Casimir bounds for Cu₆Ni₃ as a rectified triangular prism

Sites 1, 2, 4, 6, 8, 9 are Cu²⁺ (s = 1/2); sites 3, 5, 7 are Ni²⁺ (s = 1). H = Σ J Sᵢ·Sⱼ over 18 bonds (model values, cm⁻¹):
J = 20 on 1–3, 1–5, 2–3, 2–7, 3–4, 3–8, 4–5, 5–6, 5–9, 6–7, 7–8, 7–9
J = 10 on 1–2, 1–6, 2–6, 4–8, 4–9, 8–9
Bound E₀, the lowest of its 1728 energies, by splitting H into solvable pieces.

Bounds are rounded outwards (lower ones down, upper ones up). Gaps, the slack and its shares come from the printed numbers.

If H is a sum of pieces, E₀ is at least the sum of their lowest eigenvalues. S(A) sums the spins on the sites A, so S(A)² = Σ s(s+1) + 2Σ Sᵢ·Sⱼ. Two such spins of sizes a and b, coupled to c (written a ⊗ b → c), have S(A)·S(B) = [c(c+1) − a(a+1) − b(b+1)]/2. Images are under the 12 symmetries generated by (2 6)(3 5)(8 9), (1 2)(4 8)(5 7) and (1 4)(2 8)(6 9).

Minimizing each bond, E₀ ≥ −6×10×(1/2)×(1/2 + 1) − 12×20×(1/2)×(1 + 1) = −285. That would need S₁·S(2,3,5,6) = −2×0.75 − 2×1 = −3.5, below its minimum −2.

A star is a site with some of its neighbours. A linear program shares the couplings among stars:
  5 S₁·S(2,3,5,6) ≥ −5×(1/2)×(3 + 1) = −10 [6 images]
  15 S₃·S(1,2,4,8) ≥ −15×1×(2 + 1) = −45; likewise S₅·S(1,4,6,9) and S₇·S(2,6,8,9)
Pairs in several pieces get their full J: 2×5 = 10 on 1–2; 15 + 5 = 20 on 1–3 (and pairs equivalent by symmetry). So E₀ ≥ −6×10 − 3×45 = −195. Triangles such as S(1,2,3)² gain nothing. Bicliques such as S(1,2)·S(3,6) gain nothing.

S(A)², S(B)² and S(A)·S(B) commute, so mixed pieces are solvable too, bonded or not:
  20 S₃·S(1,2,4,8) + 5 S(1,2,4,8)² is least at 1 ⊗ 2 → 1: 20×(−3) + 5×6 = −30 [3 images]
  −20 S₁·S₄ ≥ −20×(1/2)×(1/2) = −5; likewise S₂·S₈ and S₆·S₉
  −10 S₁·S₈ ≥ −10×(1/2)×(1/2) = −2.5; likewise S₁·S₉, S₂·S₄, S₂·S₉, S₄·S₆ and S₆·S₈
Pairs in several pieces get their full J: 2×10 − 20 = 0 on 1–4; 10 − 10 = 0 on 1–8 (and pairs equivalent by symmetry). Subtract the squares' s(s+1) terms, 60×0.75 = 45. So E₀ ≥ −3×30 − 3×5 − 6×2.5 − 45 = −165.

Any state's mean energy bounds E₀ from above. A collinear state with 3, 5, 7 down frustrates 1–2, 1–6, 2–6, 4–8, 4–9, 8–9 and gives −12×10 + 6×2.5 = −105. In a coupled state Sᵢ acts as gᵢS(A) (projection theorem), with g = 1 at first. Joining A to B adds the energy K times the product S(A)·S(B), where K = Σ J gᵢgⱼ over the bonds between them:
  Align S(1,4) to 1: g = 1/2.
  Align S(2,6,8,9) to 2: g = 1/4, inner bonds 2×10×0.25 = 5.
  Align S(3,5) to 2: g = 1/2.
  S(1,4) with S(3,5), 1 ⊗ 2 → 1: product (2 − 2 − 6)/2 = −3, K = 4×20×(1/2)×(1/2) = 20, energy −60; g scales by (2 − 3)/2 = −1/2 and 3/2.
  S(1,3,4,5) with S₇, 1 ⊗ 1 → 2: product (6 − 2 − 2)/2 = 1, K = 0, energy 0; g scales by 1/2 and 1/2.
  S(1,3,4,5,7) with S(2,6,8,9), 2 ⊗ 2 → 0: product (0 − 6 − 6)/2 = −6, K = 4×10×(−1/8)×(1/4) + 4×20×(1/4)×(3/8) + 4×20×(1/4)×(1/2) = 16.25, energy −97.5.
So E₀ ≤ 5 − 60 − 97.5 = −152.5, with S = 0.

method | certified E₀ | relative gap to −159.77
18 bonds | ≥ −285.00 | 78%
+ 99 stars | ≥ −195.00 | 22%
+ 8 triangles | ≥ −195.00 | 22%
+ 9 bicliques | ≥ −195.00 | 22%
12 pieces as above | ≥ −165.00 | 3.3%
SDP, ⟨O†O⟩ ≥ 0 for O linear in the spins (6 moments, <0.1 s) | ≥ −248.94 | 56%
SDP, O quadratic (59 moments, <0.1 s) | ≥ −160.82 | 0.66%
collinear | ≤ −105.00 | 34%
coupled | ≤ −152.50 | 4.6%
diagonalization (blocks ≤ 105, <0.1 s) | −159.78 to −159.77 | 0

Uncertified ⟨Sᵢ·Sⱼ⟩, averaged over images, in the ground state (coupled state in brackets): 0.201 (0.208) on 1–2, −0.716 (−0.688) on 1–3. The last split's slack, −159.77 + 165 = 5.23, divides among its pieces by how far their means in that state (from unrounded correlations) exceed their minima:
piece | mean | minimum | share with images
−10 S₁·S₈ | −2.018 | −2.5 | 55%
20 S₃·S(1,2,4,8) + 5 S(1,2,4,8)² | −29.224 | −30 | 45%
−20 S₁·S₄ | −4.999 | −5 | <0.5%

Diagonalization finds S = 0 for the ground state. It puts other total spins, led by 1, above −145.22, so at least 14.55 cm⁻¹ higher.